# Selected configuration interaction with a rigorous bound on everything left out: 6 electrons in 5 orbitals of [NC···H···H]⁻ with H1 1.10 Å from C and 1.48 Å from H4

The reacting complex [NC···H···H]⁻, with H1 1.10 Å from C and 1.48 Å from H4, in a straight line. Bond lengths in Å: C–N 1.14. We keep 6 electrons in 5 localized RHF/def2-SVP orbitals, and freeze the other 10. Filled in the mean field: 1 = σ(H1–C), 2 = π(C–N), 3 = s(H4). Empty: 4 = π*(C–N), 5 = σ*(H1–C). The exchange integrals (pq|pq) listed below are rounded up, to keep the repulsion positive.

H = Σ h_pq E_pq + ½ Σ (pq|rs) (E_pq E_rs − δ_qr E_ps), where E_pq = a†_p↑ a_q↑ + a†_p↓ a_q↓. It is defined by these rounded integrals, in units of 5 millihartree, with h_pq = h_qp and (pq|rs) = (qp|rs) = (rs|pq). Any others are zero.
h11 = −507, h22 = −383, h33 = −293, h44 = −327, h55 = −300, h13 = −10, h15 = 14, h24 = −44, h35 = −34
(11|11) = 141, (11|22) = 76, (11|33) = 56, (11|44) = 89, (11|55) = 125, (22|22) = 106, (22|33) = 34, (22|44) = 105, (22|55) = 66, (33|33) = 101, (33|44) = 37, (33|55) = 72, (44|44) = 111, (44|55) = 77, (55|55) = 131
(12|12) = 4, (13|13) = 2, (14|14) = 9, (15|15) = 28, (23|23) = 1, (24|24) = 30, (25|25) = 2, (34|34) = 1, (35|35) = 11, (45|45) = 4
(11|13) = −1, (11|15) = −7, (11|24) = 23, (11|35) = 18, (22|13) = −4, (22|15) = −15, (22|24) = −9, (22|35) = 8, (33|13) = 3, (33|15) = 10, (33|24) = 6, (33|35) = −12, (44|13) = −4, (44|15) = −18, (44|24) = −3, (44|35) = 10, (55|13) = 3, (55|15) = 9, (55|24) = 19, (55|35) = 15
(12|14) = 5, (12|23) = −1, (12|25) = −2, (12|34) = −1, (12|45) = −3, (13|15) = 6, (13|24) = −1, (13|35) = 1, (14|23) = −1, (14|25) = −3, (14|34) = −1, (14|45) = −5, (15|24) = −6, (15|35) = 1, (23|45) = 1, (24|35) = 3, (25|34) = 1, (25|45) = 2, (34|45) = 1

Proved bounds are rounded outwards, and the gaps between them come from the printed numbers. Means, estimates and other approximate numbers below are rounded one at a time, so a list of them can miss its exact total in the last digit, and one that shows as zero may just be small.

Let E be the lowest energy of 6 electrons with total spin 0. Diagonalizing H among a few configurations gives an upper bound, and second-order perturbation theory estimates what the others add. The aim is to turn that estimate into a lower bound, without using any matrix element between two of the others. Write n1 = E_11, T12 = E_12 + E_21 and so on.

## A cheap bound that depends only on the occupations

Let δn = n − (2, 2, 2, 0, 0), and let X_pq be δn_p for p = q and T_pq for p < q. Let W = ½ Σ (pq|rs) X_pq X_rs, summed over p ≤ q and r ≤ s. Then H − W is a one-electron operator, which is h plus the mean field's Hartree potential, less its Hartree energy and the self-interaction ½ Σ (pr|rq) E_pq:
H − W = −1449 − 53 δn1 − 22.5 δn2 + 31 δn3 + 57.5 δn4 + 138 δn5 − 14.5 T13 − 8 T15 − 1.5 T24 − 11 T35
Completing the square on each T in W leaves a screened repulsion between the δn alone. Rounded, with its diagonal lowered until an exact Cholesky factorization shows that W − W′ is a sum of squares, it is
W′ = 48.5 δn1² + 40 δn2² + 36.5 δn3² + 41.5 δn4² + 49 δn5² + 65 δn1 δn2 + 74 δn1 δn3 + 71 δn1 δn4 + 93 δn1 δn5 + 59 δn2 δn3 + 80 δn2 δn4 + 68 δn2 δn5 + 62 δn3 δn4 + 78 δn3 δn5 + 74 δn4 δn5
Squaring a_p ± a_q and its adjoint shows that ±T_pq is at most n_p + n_q, at most 4 − n_p − n_q, and so at most 2. Bound each T in H − W by the first of these if the mean field puts fewer than two electrons in p and q, by the second if it puts more, and otherwise by 2. Then H ≥ M, where
M = −1490 − 38.5 δn1 − 22.5 δn2 + 45.5 δn3 + 57.5 δn4 + 138 δn5 + W′

From here on, write the occupations in a row, and measure energies from that of the mean-field determinant 22200, which is −1368. M is −122 there, so it is a poor bound by itself. But it is positive for most occupations, and only seven of the 45 ways to occupy the orbitals with this spin have M ≤ 0:
22200: −122, 22110: −94, 22101: −22, 22020: −34, 21210: −40.5, 21120: −12.5, 12210: −7

## Completing the square on the coupling

Let P project on some chosen occupations, with all their spin couplings, and Q on the rest. Take an energy L below the M of all the rest, and let D = Q (M − L) Q and C = Q H P. Then
H − L = (D + C)† D⁻¹ (D + C) + Q (H − M) Q + [P (H − L) P − C† D⁻¹ C].
The first two terms are nonnegative, so E ≥ L whenever the small matrix in brackets is. That matrix is second-order perturbation theory, with M in its denominators in place of the true energies. In each round below, the matrix in brackets was checked to be positive in exact arithmetic, and the upper bound, which is the lowest eigenvalue of PHP rounded up, was checked too. We stop if the two bounds differ by less than 1 millihartree plus 12% of the upper bound's size. Start with P as the occupations just listed.

## Round 1

P has seven states. The upper bound is 0.00, and the highest L that works is −19.96. The lowest eigenvector x of the matrix in brackets has its main weights of about 1.00 on 22200.
For the main occupations outside P, the table shows the length v of the part of Hx that has them, the mean energy H̄ of that part, and how much it lowers the energy of x in perturbation theory and in the bound. The table has up to ten of them, those for which its last column is largest.

| occupations | v | H̄ | M | v²/(H̄ − L) | v²/(M − L) |
| --- | --- | --- | --- | --- | --- |
| 22002 | 11.83 | 366.0 | 93 | 0.36 | 1.24 |
| 21111 | 5.76 | 262.6 | 62.5 | 0.12 | 0.40 |
| 20220 | 30.26 | 171.0 | 44 | 4.80 | 14.32 |
| 20202 | 2.10 | 471.0 | 283 | 0.01 | 0.01 |
| 12201 | 2.82 | 224.0 | 59 | 0.03 | 0.10 |
| 12120 | 1.59 | 240.0 | 45 | 0.01 | 0.04 |
| 12102 | 1.32 | 327.0 | 160 | 0.01 | 0.01 |
| 11211 | 10.57 | 308.9 | 140.5 | 0.34 | 0.70 |
| 02220 | 8.74 | 320.0 | 146 | 0.22 | 0.46 |
| 02202 | 27.79 | 414.0 | 249 | 1.78 | 2.87 |

Summed over everything outside P, with unrounded values, the energy of x is lowered by about 7.68 in perturbation theory and by 20.16 in the bound.
In the table, the difference is largest for 20220, so move that into P.

## Round 2

P has eight states. The upper bound is −5.13, and the highest L that works is −10.84. The lowest eigenvector x of the matrix in brackets has its main weights of about 0.97 on 22200 and 0.03 on 20220.

| occupations | v | H̄ | M | v²/(H̄ − L) | v²/(M − L) |
| --- | --- | --- | --- | --- | --- |
| 22002 | 11.79 | 366.0 | 93 | 0.37 | 1.34 |
| 21111 | 5.04 | 257.8 | 62.5 | 0.09 | 0.35 |
| 20022 | 1.79 | 565.0 | 271 | 0.01 | 0.01 |
| 12201 | 2.56 | 224.0 | 59 | 0.03 | 0.09 |
| 12120 | 1.45 | 240.0 | 45 | 0.01 | 0.04 |
| 12102 | 1.29 | 327.0 | 160 | 0.00 | 0.01 |
| 11211 | 9.58 | 295.1 | 140.5 | 0.30 | 0.61 |
| 02220 | 8.12 | 320.0 | 146 | 0.20 | 0.42 |
| 02202 | 27.41 | 414.0 | 249 | 1.77 | 2.89 |
| 00222 | 4.52 | 583.0 | 415 | 0.03 | 0.05 |

Summed over everything outside P, with unrounded values, the energy of x is lowered by about 2.82 in perturbation theory and by 5.82 in the bound.
In the table, the difference is largest for 22002, 21111, 11211 and 02202, so move those into P.

## Round 3

P has 14 states. The upper bound is −7.64, and the highest L that works is −8.56. The lowest eigenvector x of the matrix in brackets has its main weights of about 0.96 on 22200 and 0.03 on 20220.

Summed over everything outside P, with unrounded values, the energy of x is lowered by about 0.40 in perturbation theory and by 0.93 in the bound.
The two bounds are now close, so stop here.

## Result

So −1376.56 ≤ E ≤ −1375.64 is proved for this Hamiltonian. The window is 0.92 wide (about 4.6 millihartree), against the 7.64 by which the upper bound lies below the mean-field determinant. Diagonalizing in floating point gives E ≈ −1376.05, which isn't part of the proof.

# The same method for 6 electrons in 5 orbitals of [NC···H···H]⁻ with H1 1.46 Å from C and 0.89 Å from H4

The reacting complex [NC···H···H]⁻, with H1 1.46 Å from C and 0.89 Å from H4, in a straight line. Bond lengths in Å: C–N 1.14. We keep 6 electrons in 5 localized RHF/def2-SVP orbitals, and freeze the other 10. Filled in the mean field: 1 = sp(C), 2 = π(C–N), 3 = σ(H1–H4). Empty: 4 = π*(C–N), 5 = σ*(C–H1–H4). The exchange integrals (pq|pq) listed below are rounded up, to keep the repulsion positive.

H = Σ h_pq E_pq + ½ Σ (pq|rs) (E_pq E_rs − δ_qr E_ps), where E_pq = a†_p↑ a_q↑ + a†_p↓ a_q↓. It is defined by these rounded integrals, in millihartree, with h_pq = h_qp and (pq|rs) = (qp|rs) = (rs|pq). Any others are zero.
h11 = −2283, h22 = −1865, h33 = −1876, h44 = −1597, h55 = −1421, h13 = −186, h15 = −85, h24 = −215, h35 = 216
(11|11) = 619, (11|22) = 378, (11|33) = 322, (11|44) = 453, (11|55) = 455, (22|22) = 528, (22|33) = 190, (22|44) = 519, (22|55) = 256, (33|33) = 600, (33|44) = 214, (33|55) = 555, (44|44) = 554, (44|55) = 301, (55|55) = 632
(12|12) = 24, (13|13) = 16, (14|14) = 55, (15|15) = 78, (23|23) = 1, (24|24) = 145, (25|25) = 4, (34|34) = 1, (35|35) = 130, (45|45) = 11
(11|13) = 28, (11|15) = 84, (11|24) = 111, (11|35) = −86, (22|13) = 1, (22|15) = 67, (22|24) = −51, (22|35) = −37, (33|13) = 11, (33|15) = −82, (33|24) = 38, (33|35) = 17, (44|13) = 4, (44|15) = 87, (44|24) = −10, (44|35) = −47, (55|13) = 36, (55|15) = −59, (55|24) = 67, (55|35) = −70
(12|14) = 34, (12|23) = −1, (12|25) = 8, (12|34) = −1, (12|45) = 13, (13|15) = −12, (13|24) = 4, (13|35) = −40, (14|23) = −1, (14|25) = 12, (14|34) = −3, (14|45) = 21, (15|24) = 28, (15|35) = 6, (23|25) = −1, (23|45) = −1, (24|35) = −14, (25|34) = −1, (25|45) = 6, (34|45) = −2

Let E be the lowest energy of 6 electrons with total spin 0.

## A cheap bound that depends only on the occupations

Let δn = n − (2, 2, 2, 0, 0), and let X_pq be δn_p for p = q and T_pq for p < q. Let W = ½ Σ (pq|rs) X_pq X_rs, summed over p ≤ q and r ≤ s. Then H − W is a one-electron operator, which is h plus the mean field's Hartree potential, less its Hartree energy and the self-interaction ½ Σ (pr|rq) E_pq:
H − W = −7236 − 41 δn1 − 24 δn2 − 26 δn3 + 392 δn4 + 683.5 δn5 − 126.5 T13 + 46 T15 − 8.5 T24 + 38 T35
Completing the square on each T in W leaves a screened repulsion between the δn alone. Rounded, with its diagonal lowered until an exact Cholesky factorization shows that W − W′ is a sum of squares, it is
W′ = 184.5 δn1² + 203 δn2² + 232.5 δn3² + 206.5 δn4² + 246.5 δn5² + 314 δn1 δn2 + 373 δn1 δn3 + 334 δn1 δn4 + 405 δn1 δn5 + 309 δn2 δn3 + 397 δn2 δn4 + 332 δn2 δn5 + 337 δn3 δn4 + 454 δn3 δn5 + 363 δn4 δn5
Squaring a_p ± a_q and its adjoint shows that ±T_pq is at most n_p + n_q, at most 4 − n_p − n_q, and so at most 2. Bound each T in H − W by the first of these if the mean field puts fewer than two electrons in p and q, by the second if it puts more, and otherwise by 2. Then H ≥ M, where
M = −7421 + 85.5 δn1 − 24 δn2 + 100.5 δn3 + 392 δn4 + 683.5 δn5 + W′

From here on, write the occupations in a row, and measure energies from that of the mean-field determinant 22200, which is −6823. M is −598 there, so it is a poor bound by itself. But it is positive for most occupations, and only four of the 45 ways to occupy the orbitals with this spin have M ≤ 0:
22200: −598, 22110: −204.5, 21210: −169.5, 12210: −234.5

## Completing the square on the coupling

In each round below, the matrix in brackets was checked to be positive in exact arithmetic, and the upper bound, which is the lowest eigenvalue of PHP rounded up, was checked too. Start with P as the occupations just listed.

## Round 1

P has four states. The upper bound is 0.0, and the highest L that works is −99.6. The lowest eigenvector x of the matrix in brackets has its main weights of about 1.00 on 22200.

| occupations | v | H̄ | M | v²/(H̄ − L) | v²/(M − L) |
| --- | --- | --- | --- | --- | --- |
| 22002 | 129.9 | 1608 | 668 | 9.9 | 22.0 |
| 21111 | 27.5 | 1460 | 441.5 | 0.5 | 1.4 |
| 21012 | 4.1 | 2214 | 1102.5 | 0.0 | 0.0 |
| 20220 | 146.7 | 896 | 284 | 21.6 | 56.1 |
| 12201 | 2.8 | 904 | 26 | 0.0 | 0.1 |
| 12120 | 4.2 | 1335 | 274 | 0.0 | 0.0 |
| 12102 | 8.5 | 1529 | 641 | 0.0 | 0.1 |
| 11211 | 49.4 | 1376 | 465.5 | 1.7 | 4.3 |
| 02220 | 53.5 | 1227 | 243 | 2.2 | 8.4 |
| 02202 | 78.0 | 1993 | 702 | 2.9 | 7.6 |

Summed over everything outside P, with unrounded values, the energy of x is lowered by about 38.8 in perturbation theory and by 100.0 in the bound.
In the table, the difference is largest for 22002 and 20220, so move those into P.

## Round 2

P has six states. The upper bound is −33.1, and the highest L that works is −56.2. The lowest eigenvector x of the matrix in brackets has its main weights of about 0.97 on 22200 and 0.02 on 20220.

| occupations | v | H̄ | M | v²/(H̄ − L) | v²/(M − L) |
| --- | --- | --- | --- | --- | --- |
| 22101 | 11.5 | 873 | 10 | 0.1 | 2.0 |
| 21111 | 20.2 | 1457 | 441.5 | 0.3 | 0.8 |
| 21012 | 7.1 | 2214 | 1102.5 | 0.0 | 0.0 |
| 20022 | 32.3 | 2574 | 1562 | 0.4 | 0.6 |
| 12201 | 4.0 | 904 | 26 | 0.0 | 0.2 |
| 12120 | 4.0 | 1335 | 274 | 0.0 | 0.0 |
| 11211 | 43.9 | 1336 | 465.5 | 1.4 | 3.7 |
| 02220 | 50.9 | 1227 | 243 | 2.0 | 8.7 |
| 02202 | 75.4 | 1993 | 702 | 2.8 | 7.5 |
| 00222 | 11.4 | 2817 | 1628 | 0.0 | 0.1 |

Summed over everything outside P, with unrounded values, the energy of x is lowered by about 7.1 in perturbation theory and by 23.8 in the bound.
In the table, the difference is largest for 22101, 11211, 02220 and 02202, so move those into P.

## Round 3

P has eleven states. The upper bound is −39.4, and the highest L that works is −43.4. The lowest eigenvector x of the matrix in brackets has its main weights of about 0.96 on 22200 and 0.02 on 20220.

Summed over everything outside P, with unrounded values, the energy of x is lowered by about 1.5 in perturbation theory and by 6.0 in the bound.
The two bounds are now close, so stop here.

## Result

So −6866.4 ≤ E ≤ −6862.4 is proved for this Hamiltonian. The window is 4.0 millihartree wide, against the 39.4 by which the upper bound lies below the mean-field determinant. Diagonalizing in floating point gives E ≈ −6863.7, which isn't part of the proof.

# The same method for 6 electrons in 5 orbitals of [NC···H···H]⁻ with H1 2.35 Å from C and 0.78 Å from H4

The reacting complex [NC···H···H]⁻, with H1 2.35 Å from C and 0.78 Å from H4, in a straight line. Bond lengths in Å: C–N 1.14. We keep 6 electrons in 5 localized RHF/def2-SVP orbitals, and freeze the other 10. Filled in the mean field: 1 = sp(C), 2 = π(C–N), 3 = σ(H1–H4). Empty: 4 = π*(C–N), 5 = σ*(H1–H4). The exchange integrals (pq|pq) listed below are rounded up, to keep the repulsion positive.

H = Σ h_pq E_pq + ½ Σ (pq|rs) (E_pq E_rs − δ_qr E_ps), where E_pq = a†_p↑ a_q↑ + a†_p↓ a_q↓. It is defined by these rounded integrals, in units of 5 millihartree, with h_pq = h_qp and (pq|rs) = (qp|rs) = (rs|pq). Any others are zero.
h11 = −399, h22 = −350, h33 = −360, h44 = −293, h55 = −235, h13 = −8, h15 = 13, h24 = −36, h35 = −26
(11|11) = 119, (11|22) = 75, (11|33) = 46, (11|44) = 91, (11|55) = 53, (22|22) = 106, (22|33) = 30, (22|44) = 103, (22|55) = 34, (33|33) = 129, (33|44) = 34, (33|55) = 122, (44|44) = 111, (44|55) = 38, (55|55) = 126
(12|12) = 5, (13|13) = 1, (14|14) = 12, (15|15) = 4, (24|24) = 29, (25|25) = 1, (35|35) = 31, (45|45) = 1
(11|13) = 2, (11|15) = −12, (11|24) = 22, (11|35) = 9, (22|13) = 1, (22|15) = −7, (22|24) = −11, (22|35) = 4, (33|13) = −3, (33|15) = 8, (33|24) = 5, (33|35) = −1, (44|13) = 1, (44|15) = −10, (44|24) = −1, (44|35) = 5, (55|13) = −1, (55|15) = 8, (55|24) = 6, (55|35) = 5
(12|14) = 7, (12|25) = −1, (12|45) = −1, (13|35) = 3, (14|25) = −1, (14|45) = −2, (15|24) = −3, (15|35) = −1, (24|35) = 1

Let E be the lowest energy of 6 electrons with total spin 0.

## A cheap bound that depends only on the occupations

Let δn = n − (2, 2, 2, 0, 0), and let X_pq be δn_p for p = q and T_pq for p < q. Let W = ½ Σ (pq|rs) X_pq X_rs, summed over p ≤ q and r ≤ s. Then H − W is a one-electron operator, which is h plus the mean field's Hartree potential, less its Hartree energy and the self-interaction ½ Σ (pr|rq) E_pq:
H − W = −1349 + 10.5 δn1 + 1.5 δn2 − 30.5 δn3 + 86.5 δn4 + 101.5 δn5 − 7 T13 − 7 T15 − 1.5 T24 − 4 T35
Completing the square on each T in W leaves a screened repulsion between the δn alone. Rounded, with its diagonal lowered until an exact Cholesky factorization shows that W − W′ is a sum of squares, it is
W′ = 36 δn1² + 41 δn2² + 47 δn3² + 40.5 δn4² + 49 δn5² + 60 δn1 δn2 + 71 δn1 δn3 + 63 δn1 δn4 + 73 δn1 δn5 + 54 δn2 δn3 + 79 δn2 δn4 + 57 δn2 δn5 + 61 δn3 δn4 + 94 δn3 δn5 + 63 δn4 δn5
Squaring a_p ± a_q and its adjoint shows that ±T_pq is at most n_p + n_q, at most 4 − n_p − n_q, and so at most 2. Bound each T in H − W by the first of these if the mean field puts fewer than two electrons in p and q, by the second if it puts more, and otherwise by 2. Then H ≥ M, where
M = −1374 + 17.5 δn1 + 1.5 δn2 − 23.5 δn3 + 86.5 δn4 + 101.5 δn5 + W′

From here on, write the occupations in a row, and measure energies from that of the mean-field determinant 22200, which is −1272. M is −102 there, so it is a poor bound by itself. But it is positive for most occupations, and only four of the 45 ways to occupy the orbitals with this spin have M ≤ 0:
22200: −102, 21210: −14.5, 12210: −19.5, 12201: −6

## Completing the square on the coupling

In each round below, the matrix in brackets was checked to be positive in exact arithmetic, and the upper bound, which is the lowest eigenvalue of PHP rounded up, was checked too. Start with P as the occupations just listed.

## Round 1

P has four states. The upper bound is −0.01, and the highest L that works is −16.43. The lowest eigenvector x of the matrix in brackets has its main weights of about 1.00 on 22200.

| occupations | v | H̄ | M | v²/(H̄ − L) | v²/(M − L) |
| --- | --- | --- | --- | --- | --- |
| 22101 | 1.39 | 167.0 | 25 | 0.01 | 0.05 |
| 22002 | 31.01 | 283.0 | 156 | 3.21 | 5.58 |
| 21111 | 2.00 | 283.0 | 111.5 | 0.01 | 0.03 |
| 21012 | 0.81 | 399.0 | 241.5 | 0.00 | 0.00 |
| 20220 | 29.36 | 185.0 | 78 | 4.28 | 9.13 |
| 20202 | 0.99 | 470.0 | 230 | 0.00 | 0.00 |
| 12102 | 1.39 | 276.0 | 123 | 0.01 | 0.01 |
| 11211 | 5.28 | 244.7 | 84.5 | 0.11 | 0.28 |
| 02220 | 11.75 | 222.0 | 90 | 0.58 | 1.30 |
| 02202 | 3.88 | 423.0 | 114 | 0.03 | 0.12 |

Summed over everything outside P, with unrounded values, the energy of x is lowered by about 8.24 in perturbation theory and by 16.49 in the bound.
In the table, the difference is largest for 22002 and 20220, so move those into P.

## Round 2

P has six states. The upper bound is −7.72, and the highest L that works is −9.63. The lowest eigenvector x of the matrix in brackets has its main weights of about 0.97 on 22200 and 0.02 on 20220.

| occupations | v | H̄ | M | v²/(H̄ − L) | v²/(M − L) |
| --- | --- | --- | --- | --- | --- |
| 22101 | 2.16 | 167.0 | 25 | 0.03 | 0.13 |
| 21111 | 1.46 | 283.0 | 111.5 | 0.01 | 0.02 |
| 20202 | 0.83 | 470.0 | 230 | 0.00 | 0.00 |
| 20022 | 7.69 | 468.0 | 332 | 0.12 | 0.17 |
| 12102 | 2.14 | 276.0 | 123 | 0.02 | 0.03 |
| 11211 | 4.58 | 240.4 | 84.5 | 0.08 | 0.22 |
| 10221 | 0.71 | 314.0 | 180 | 0.00 | 0.00 |
| 02220 | 11.00 | 222.0 | 90 | 0.52 | 1.21 |
| 02202 | 3.74 | 423.0 | 114 | 0.03 | 0.11 |
| 02022 | 1.30 | 497.0 | 348 | 0.00 | 0.00 |

Summed over everything outside P, with unrounded values, the energy of x is lowered by about 0.82 in perturbation theory and by 1.92 in the bound.
In the table, the difference is largest for 11211 and 02220, so move those into P.

## Round 3

P has nine states. The upper bound is −8.32, and the highest L that works is −8.83. The lowest eigenvector x of the matrix in brackets has its main weights of about 0.96 on 22200 and 0.02 on 20220.

Summed over everything outside P, with unrounded values, the energy of x is lowered by about 0.23 in perturbation theory and by 0.51 in the bound.
The two bounds are now close, so stop here.

## Result

So −1280.83 ≤ E ≤ −1280.32 is proved for this Hamiltonian. The window is 0.51 wide (about 2.6 millihartree), against the 8.32 by which the upper bound lies below the mean-field determinant. Diagonalizing in floating point gives E ≈ −1280.56, which isn't part of the proof.

# The same method for 6 electrons in 5 orbitals of the molecule CH₆BNS (SMILES NCBS) with its B–S bond stretched to 2.05 Å

The molecule CH₆BNS (SMILES NCBS), with its B–S bond stretched from 1.76 to 2.05 Å. We keep 6 electrons in 5 localized RHF/cc-pVDZ orbitals, and freeze the other 34. Filled in the mean field: 1 = sp(S), 2 = p(S), 3 = σ(B–S). Empty: 4 = σ*(B–S), 5 = p(B). The exchange integrals (pq|pq) listed below are rounded up, to keep the repulsion positive.

H = Σ h_pq E_pq + ½ Σ (pq|rs) (E_pq E_rs − δ_qr E_ps), where E_pq = a†_p↑ a_q↑ + a†_p↓ a_q↓. It is defined by these rounded integrals, in millihartree, with h_pq = h_qp and (pq|rs) = (qp|rs) = (rs|pq). Any others are zero.
h11 = −2723, h22 = −2361, h33 = −2633, h44 = −1825, h55 = −1473, h13 = −233, h14 = 76, h15 = −1, h24 = 1, h25 = 169, h34 = 298, h45 = 1
(11|11) = 577, (11|22) = 432, (11|33) = 365, (11|44) = 334, (11|55) = 225, (22|22) = 440, (22|33) = 396, (22|44) = 342, (22|55) = 256, (33|33) = 557, (33|44) = 468, (33|55) = 356, (44|44) = 464, (44|55) = 396, (55|55) = 467
(12|12) = 69, (13|13) = 23, (14|14) = 33, (15|15) = 8, (23|23) = 38, (24|24) = 15, (25|25) = 28, (34|34) = 106, (35|35) = 17, (45|45) = 29
(11|13) = 7, (11|14) = 20, (11|25) = −63, (11|34) = −92, (22|13) = 23, (22|14) = −12, (22|25) = −50, (22|34) = −69, (33|13) = 35, (33|14) = −50, (33|25) = −4, (33|34) = −15, (33|45) = −1, (44|13) = 15, (44|14) = −36, (44|25) = 11, (44|34) = 38, (55|13) = 5, (55|14) = −33, (55|25) = 48, (55|34) = 84
(12|15) = −22, (12|23) = 26, (12|24) = −11, (12|45) = 6, (13|14) = −23, (13|25) = −3, (13|34) = −15, (14|25) = −8, (14|34) = −8, (15|23) = −9, (15|24) = 2, (15|35) = −3, (15|45) = −5, (23|24) = −15, (23|35) = 8, (23|45) = 17, (24|35) = 7, (24|45) = 2, (25|34) = 41, (35|45) = 19

Let E be the lowest energy of 6 electrons with total spin 0.

## A cheap bound that depends only on the occupations

Let δn = n − (2, 2, 2, 0, 0), and let X_pq be δn_p for p = q and T_pq for p < q. Let W = ½ Σ (pq|rs) X_pq X_rs, summed over p ≤ q and r ≤ s. Then H − W is a one-electron operator, which is h plus the mean field's Hartree potential, less its Hartree energy and the self-interaction ½ Σ (pr|rq) E_pq:
H − W = −9555 − 330 δn1 − 120 δn2 − 367.5 δn3 + 139.5 δn4 − 73.5 δn5 − 131.5 T13 + 15.5 T14 − T15 + T24 − 58 T25 − 56 T34 − T45
Completing the square on each T in W leaves a screened repulsion between the δn alone. Rounded, with its diagonal lowered until an exact Cholesky factorization shows that W − W′ is a sum of squares, it is
W′ = 216.5 δn1² + 162.5 δn2² + 229.5 δn3² + 200 δn4² + 182 δn5² + 322 δn1 δn2 + 363 δn1 δn3 + 364 δn1 δn4 + 336 δn1 δn5 + 343 δn2 δn3 + 327 δn2 δn4 + 321 δn2 δn5 + 407 δn3 δn4 + 328 δn3 δn5 + 344 δn4 δn5
Squaring a_p ± a_q and its adjoint shows that ±T_pq is at most n_p + n_q, at most 4 − n_p − n_q, and so at most 2. Bound each T in H − W by the first of these if the mean field puts fewer than two electrons in p and q, by the second if it puts more, and otherwise by 2. Then H ≥ M, where
M = −9818 − 198.5 δn1 − 120 δn2 − 236 δn3 + 138.5 δn4 − 74.5 δn5 + W′

From here on, write the occupations in a row, and measure energies from that of the mean-field determinant 22200, which is −9348. M is −470 there, so it is a poor bound by itself. But it is positive for most occupations, and only twelve of the 45 ways to occupy the orbitals with this spin have M ≤ 0:
22200: −470, 22110: −73, 22101: −225, 21210: −176, 21201: −401, 21102: −98, 20211: −86, 20202: −285, 12210: −80.5, 12201: −283.5, 11211: −8.5, 11202: −185.5

## Completing the square on the coupling

In each round below, the matrix in brackets was checked to be positive in exact arithmetic, and the upper bound, which is the lowest eigenvalue of PHP rounded up, was checked too. Start with P as the occupations just listed.

## Round 1

P has 13 states. The upper bound is −1.1, and the highest L that works is −142.8. The lowest eigenvector x of the matrix in brackets has its main weights of about 0.65 on 22200, 0.31 on 21201 and 0.04 on 11211.

| occupations | v | H̄ | M | v²/(H̄ − L) | v²/(M − L) |
| --- | --- | --- | --- | --- | --- |
| 22020 | 87.0 | 1209 | 369 | 5.6 | 14.8 |
| 22002 | 9.7 | 1160 | 187 | 0.1 | 0.3 |
| 21111 | 203.2 | 1069 | 28 | 34.1 | 241.7 |
| 21021 | 64.9 | 1682 | 502 | 2.3 | 6.5 |
| 20220 | 13.8 | 928 | 189 | 0.2 | 0.6 |
| 20112 | 61.1 | 1800 | 176 | 1.9 | 11.7 |
| 11121 | 46.9 | 1889 | 412.5 | 1.1 | 4.0 |
| 10212 | 28.0 | 2111 | 110.5 | 0.3 | 3.1 |
| 02220 | 22.0 | 1677 | 414 | 0.3 | 0.9 |
| 02202 | 25.2 | 1744 | 28 | 0.3 | 3.7 |

Summed over everything outside P, with unrounded values, the energy of x is lowered by about 46.2 in perturbation theory and by 287.6 in the bound.
In the table, the difference is largest for 21111, so move that into P.

## Round 2

P has 15 states. The upper bound is −7.9, and the highest L that works is −48.8. The lowest eigenvector x of the matrix in brackets has its main weights of about 0.92 on 22200, 0.02 on 21111 and 0.06 on 20202.

| occupations | v | H̄ | M | v²/(H̄ − L) | v²/(M − L) |
| --- | --- | --- | --- | --- | --- |
| 22020 | 93.5 | 1209 | 369 | 7.0 | 20.9 |
| 21021 | 31.6 | 1682 | 502 | 0.6 | 1.8 |
| 20220 | 11.2 | 928 | 189 | 0.1 | 0.5 |
| 20112 | 111.0 | 1800 | 176 | 6.7 | 54.8 |
| 20022 | 36.1 | 2494 | 682 | 0.5 | 1.8 |
| 12102 | 12.7 | 1273 | 24.5 | 0.1 | 2.2 |
| 11121 | 22.8 | 1870 | 412.5 | 0.3 | 1.1 |
| 10212 | 34.6 | 2111 | 110.5 | 0.6 | 7.5 |
| 02220 | 30.0 | 1677 | 414 | 0.5 | 1.9 |
| 02202 | 8.2 | 1744 | 28 | 0.0 | 0.9 |

Summed over everything outside P, with unrounded values, the energy of x is lowered by about 16.6 in perturbation theory and by 94.7 in the bound.
In the table, the difference is largest for 22020 and 20112, so move those into P.

## Round 3

P has 17 states. The upper bound is −16.5, and the highest L that works is −26.6. The lowest eigenvector x of the matrix in brackets has its main weights of about 0.97 on 22200.

| occupations | v | H̄ | M | v²/(H̄ − L) | v²/(M − L) |
| --- | --- | --- | --- | --- | --- |
| 22002 | 14.5 | 1160 | 187 | 0.2 | 1.0 |
| 21021 | 18.6 | 1682 | 502 | 0.2 | 0.7 |
| 20220 | 11.7 | 928 | 189 | 0.1 | 0.6 |
| 12120 | 34.0 | 1264 | 308.5 | 0.9 | 3.4 |
| 12102 | 6.0 | 1273 | 24.5 | 0.0 | 0.7 |
| 11121 | 13.3 | 1865 | 412.5 | 0.1 | 0.4 |
| 10212 | 15.3 | 2111 | 110.5 | 0.1 | 1.7 |
| 02220 | 31.9 | 1677 | 414 | 0.6 | 2.3 |
| 02202 | 6.9 | 1744 | 28 | 0.0 | 0.9 |
| 01221 | 6.5 | 2444 | 489 | 0.0 | 0.1 |

Summed over everything outside P, with unrounded values, the energy of x is lowered by about 2.3 in perturbation theory and by 11.9 in the bound.
In the table, the difference is largest for 22002, 12120, 12102, 10212, 02220 and 02202, so move those into P.

## Round 4

P has 23 states. The upper bound is −18.1, and the highest L that works is −20.0. The lowest eigenvector x of the matrix in brackets has its main weights of about 0.98 on 22200.

Summed over everything outside P, with unrounded values, the energy of x is lowered by about 0.5 in perturbation theory and by 2.2 in the bound.
The two bounds are now close, so stop here.

## Result

So −9368.0 ≤ E ≤ −9366.1 is proved for this Hamiltonian. The window is 1.9 millihartree wide, against the 18.1 by which the upper bound lies below the mean-field determinant. Diagonalizing in floating point gives E ≈ −9366.6, which isn't part of the proof.